Casimir bounds for spins 1 on a centred wheel with 9 spokes

All 10 sites have spin s = 1. H = Σ J Sᵢ·Sⱼ over 18 bonds:
J = 3 on 1–2, 1–9, 2–3, 3–4, 4–5, 5–6, 6–7, 7–8, 8–9
J = 1 on 1–10, 2–10, 3–10, 4–10, 5–10, 6–10, 7–10, 8–10, 9–10
Bound E₀, the lowest of its 59,049 energies, by splitting H into solvable pieces.

Bounds are rounded outwards (lower ones down, upper ones up). Gaps, the slack and its shares come from the printed numbers.

If H is a sum of pieces, E₀ is at least the sum of their lowest eigenvalues. S(A) sums the spins on the sites A, so S(A)² = Σ s(s+1) + 2Σ Sᵢ·Sⱼ. Two such spins of sizes a and b, coupled to c (written a ⊗ b → c), have S(A)·S(B) = [c(c+1) − a(a+1) − b(b+1)]/2. Images are under the 18 symmetries generated by (2 9)(3 8)(4 7)(5 6) and (1 2 3 4 5 6 7 8 9).

Minimizing each bond, E₀ ≥ −9×3×1×(1 + 1) − 9×1×(1 + 1) = −72. That would need S₁₀·S(1…9) = −9×2 = −18, below its minimum −10.

A star is a site with some of its neighbours. A linear program shares the couplings among stars:
  S₁·S(2,9,10) ≥ −1×(3 + 1) = −4 [9 images]
  0.5 S₁·S(2,9) ≥ −0.5×1×(2 + 1) = −1.5 [9 images]
Pairs in several pieces get their full J: 2×1 + 2×0.5 = 3 on 1–2 (and pairs equivalent by symmetry). So E₀ ≥ −9×4 − 9×1.5 = −49.5. No weights do better: ⟨Sᵢ·Sⱼ⟩ = −1.5 on 1–2, 1–9, 2–3, 3–4, 4–5, 5–6, 6–7, 7–8, 8–9; −1 on 1–10, 2–10, 3–10, 4–10, 5–10, 6–10, 7–10, 8–10, 9–10 obeys all such inequalities at this energy. But it makes S(1,2,10)² = 6 + 2×(−1.5 − 2×1) = −1, below its minimum 0.

Adding triangles:
  1.25 S₁·S(2,9) ≥ −1.25×1×(2 + 1) = −3.75 [9 images]
  0.25 S(1,2,10)² ≥ 0 [9 images]
Pairs in several pieces get their full J: 2×1.25 + 0.5 = 3 on 1–2; 2×0.5 = 1 on 1–10 (and pairs equivalent by symmetry). Subtract the squares' s(s+1) terms, 6.75×2 = 13.5. So E₀ ≥ −9×3.75 − 13.5 = −47.25. Bicliques such as S(1,3)·S(2,10) gain nothing.

S(A)², S(B)² and S(A)·S(B) commute, so mixed pieces are solvable too, bonded or not:
  −(26/63) S₁·S(3…8) + (13/126) S(3…8)² is least at 1 ⊗ 2 → 3: −(26/63)×2 + (13/126)×6 = −13/63 [9 images]
  (13/126) S(1,2,3)·S(4,9,10) + (13/126) S(1,2,3)² + (13/756) S(4,9,10)² is least at 2 ⊗ 3 → 1: (13/126)×(−8) + (13/126)×6 + (13/756)×12 = 0 [9 images]
  (47/126) S₁·S(2,9,10) + (47/756) S(2,9,10)² is least at 1 ⊗ 3 → 2: (47/126)×(−4) + (47/756)×12 = −47/63 [9 images]
  (19/63) S₁·S(2,9) + (19/252) S(2,9)² is least at 1 ⊗ 2 → 1: (19/63)×(−3) + (19/252)×6 = −19/42 [9 images]
  −(65/189) S₁·S(3,8) + (65/756) S(3,8)² is least at 1 ⊗ 2 → 3: −(65/189)×2 + (65/756)×6 = −65/378 [9 images]
Pairs in several pieces get their full J: 2×47/126 + 2×19/63 + 7×13/63 + 2×13/126 = 3 on 1–2; 5×13/63 + 19/126 + 47/378 + 2×13/126 − 2×65/189 − 2×26/63 = 0 on 1–3; 3×13/63 + 2×13/126 − 2×26/63 = 0 on 1–4; 3×13/63 + 65/378 + 13/378 − 2×26/63 = 0 on 1–5; 47/126 + 2×47/378 + 3×13/126 + 2×13/378 = 1 on 1–10 (and pairs equivalent by symmetry). Subtract the squares' s(s+1) terms, (563/42)×2 = 563/21. So E₀ ≥ −9×13/63 − 9×47/63 − 9×19/42 − 9×65/378 − 563/21 = −41.

Any state's mean energy bounds E₀ from above. A collinear state with 2, 3, 5, 7, 9 down frustrates 1–10, 2–3, 4–10, 6–10, 8–10 and gives −8×3 − 5×1 + 4×1 + 3 = −22. In a coupled state Sᵢ acts as gᵢS(A) (projection theorem), with g = 1 at first. Joining A to B adds the energy K times the product S(A)·S(B), where K = Σ J gᵢgⱼ over the bonds between them:
  Align S(1,8) to 2: g = 1/2.
  Align S(2,10) to 2: g = 1/2, inner bonds 1×1 = 1.
  Align S(5,7) to 2: g = 1/2.
  S(1,8) with S₉, 2 ⊗ 1 → 1: product (2 − 6 − 2)/2 = −3, K = 2×3×(1/2) = 3, energy −9; g scales by (6 − 3)/2 = 3/2 and −1/2.
  S(5,7) with S₆, 2 ⊗ 1 → 1: product (2 − 6 − 2)/2 = −3, K = 2×3×(1/2) = 3, energy −9; g scales by (6 − 3)/2 = 3/2 and −1/2.
  S(1,8,9) with S(2,10), 1 ⊗ 2 → 1: product (2 − 2 − 6)/2 = −3, K = 3×(1/2)×(3/4) + 2×1×(1/2)×(3/4) + 1×(−1/2)×(1/2) = 1.625, energy −4.875; g scales by (2 − 3)/2 = −1/2 and 3/2.
  S(1,2,8,9,10) with S₄, 1 ⊗ 1 → 2: product (6 − 2 − 2)/2 = 1, K = 1×(3/4) = 0.75, energy 0.75; g scales by 1/2 and 1/2.
  S(1,2,4,8,9,10) with S(5,6,7), 2 ⊗ 1 → 1: product (2 − 6 − 2)/2 = −3, K = 3×(1/2)×(3/4) + 3×(−3/16)×(3/4) + 2×1×(3/8)×(3/4) + 1×(−1/2)×(3/8) = 69/64, energy −207/64; g scales by (6 − 3)/2 = 3/2 and −1/2.
  S(1,2,4…10) with S₃, 1 ⊗ 1 → 0: product (0 − 2 − 2)/2 = −2, K = 3×(9/16) + 3×(3/4) + 1×(9/16) = 4.5, energy −9.
So E₀ ≤ 1 − 3×9 − 4.875 + 0.75 − 207/64 = −2135/64, with S = 0.

method | certified E₀ | relative gap to −37.440
18 bonds | ≥ −72.000 | 92%
+ 538 stars | ≥ −49.500 | 32%
+ 9 triangles | ≥ −47.250 | 26%
+ 9 bicliques | ≥ −47.250 | 26%
45 pieces as above | ≥ −41.000 | 9.5%
SDP, ⟨O†O⟩ ≥ 0 for O linear in the spins (5 moments, <0.1 s) | ≥ −51.517 | 38%
SDP, O quadratic (80 moments, <0.1 s) | ≥ −38.526 | 2.9%
collinear | ≤ −22.000 | 41%
coupled | ≤ −33.359 | 11%
matrix-product state (51 multiplets kept, S = 1, 0.6 s) | ≤ −37.440 | 0

Uncertified ⟨Sᵢ·Sⱼ⟩, averaged over images, in the matrix-product state (coupled state in brackets): −1.387 (−1.161) on 1–2, 0.000 (−0.222) on 1–10. The last split's slack, −37.44 + 41 = 3.56, divides among its pieces by how far their means in that state (from unrounded correlations) exceed their minima:
piece | mean | minimum | share with images
(47/126) S₁·S(2,9,10) + (47/756) S(2,9,10)² | −0.58 | −47/63 | 42%
−(65/189) S₁·S(3,8) + (65/756) S(3,8)² | −0.090 | −65/378 | 21%
−(26/63) S₁·S(3…8) + (13/126) S(3…8)² | −0.136 | −13/63 | 18%
(13/126) S(1,2,3)·S(4,9,10) + (13/126) S(1,2,3)² + (13/756) S(4,9,10)² | 0.060 | 0 | 15%
(19/63) S₁·S(2,9) + (19/252) S(2,9)² | −0.435 | −19/42 | 4%